Stark shift of 4-hydroxyoxazole at 8 kV/cm

Treat 4-hydroxyoxazole (SMILES Oc1cocn1), with the dihedral N–C–O–H near 0°, as a rigid rotor with principal axes a, b and c, ignoring nuclear spin and any torsion or inversion (whose tunnelling can average away a component of a real dipole). Its calculated dipole (B3LYP/def2-SVPD) is 0.51 D along the a axis and 0.17 D along the b axis. With no angular momentum about the field, a state is a function of the field's direction n = (x, y, z) in the frame (a, b, c). In GHz, with its rounded rotational constants, a coupling of 0.5034 per D·kV/cm and L = −i n×∇ on the unit sphere,

H = 9.68 L_x² + 3.75 L_y² + 2.7 L_z² − 2.05x − 0.68y.

Bound its lowest eigenvalue E, and how well 8 kV/cm orients the dipole. All claims are about this model, not about experiment.

Bounds, including derived ones and any figure marked "at least", are rounded outwards (lower ones down, upper ones up), and the field term's minimum is rounded down. Gaps and percentages come from the printed bounds.

The field term alone gives E ≥ −2.15984. To use the kinetic energy, take Barta's bound E ≥ min Hψ/ψ with ψ = exp(k·n). The linear part of this local energy is (6.45k_x − 2.05)x + (12.38k_y − 0.68)y, when k_z = 0, and the rest is −9.68(n×k)_x² − 3.75(n×k)_y² − 2.7(n×k)_z². Cancelling the linear part, with k ≈ (0.318, 0.0549, 0), proves E ≥ −0.409. The better choice k = (0.29, 0.05, 0) has

Hψ/ψ ≈ −0.1795x − 0.061y − 0.0068x² + 0.0783xy − 0.2271y² − 0.3396z².

Add 0.34(x² + y² + z² − 1), which is zero, and complete the squares:

0.3332(x + 0.1175y − 0.2693)² + 0.1083(y − 0.1842)² + 0.000425z² − 0.3678.

Done in exact fractions, this gives E ≥ −0.368.

From above, k = (0.31, 0.054, 0) has |⟨n⟩| = coth 2|k| − 1/(2|k|) = 0.2044406, with |k| = 0.3146681, and energy (0.2044406/0.3146681)(3.225·0.31² + 6.19·0.054² − 2.05·0.31 − 0.68·0.054). Hence E ≤ −0.22365.

For a convergent ladder, keep the spherical harmonics up to J, and within the rest replace the field term by its minimum, about −2.15984. That lowers H and leaves only shell J + 1 coupled; higher shells lie above 2.7(J + 2)(J + 3) − 2.15984. At J = 0 the coupled levels solve E = −2.05²/[3(4.290 − E)] − 0.68²/[3(10.220 − E)], the rest of shell 1 lies at 11.270, and the bound is the least of all these.

J | lower | Ritz (upper) | gap/|E| | time
0 | −0.32 | 0 | 143% | 5 ms
1 | −0.2244 | −0.2221 | 1.0% | 6 ms
2 | −0.2241172 | −0.2241140 | 0.0014% | 6 ms
3 | −0.22411695 | −0.22411694 | 4.5×10⁻⁶% | 8 ms

So the exponentials miss E by 64% from below and 0.21% from above, and the ladder passes them at J = 0 and J = 2. Second-order perturbation theory, −(2.05²/6.45 + 0.68²/12.38)/3 = −0.22963, is too low by at least 0.0055. Harmonic libration about the field, with quanta 3.415 and 4.329, gives half their sum less 2.15984, or 1.7122, too high by at least 1.9. Taken alone, the dipole along a gives [−0.21211, −0.21210] and the dipole along b gives [−0.012442, −0.012441]; their sum is too low by at least 0.00042.

E is concave in the field, and its slope against the relative field is −√(2.05² + 0.68²)⟨cos⟩, for the angle between dipole and field. At 7.92 and 8.08 kV/cm it is at least −0.21976 and −0.228515, against at most −0.224116 midway. So (−0.21976 + 0.224116)/0.01 ≤ √(2.05² + 0.68²)⟨cos⟩ ≤ (−0.224116 + 0.228515)/0.01, and for 4-hydroxyoxazole ⟨cos⟩ lies in [0.2016, 0.2037]. The last Ritz state has ⟨n⟩ = (0.202, 0.035, 0), uncertified, for a dipole along (0.949, 0.315, 0). The next eigenvalue of this H, 6.45 above E without a field, lies in [6.568621, 6.568622] by the last row's matrices, which is 6.79273 to 6.79274 above it.

Gaps and ratios use the printed bounds unless stated. Intermediate decimals and uncertified values are each rounded from full precision, but the libration estimate uses the printed ones. The comparisons with E use the table's best bounds, which are tighter than the worked exponentials'.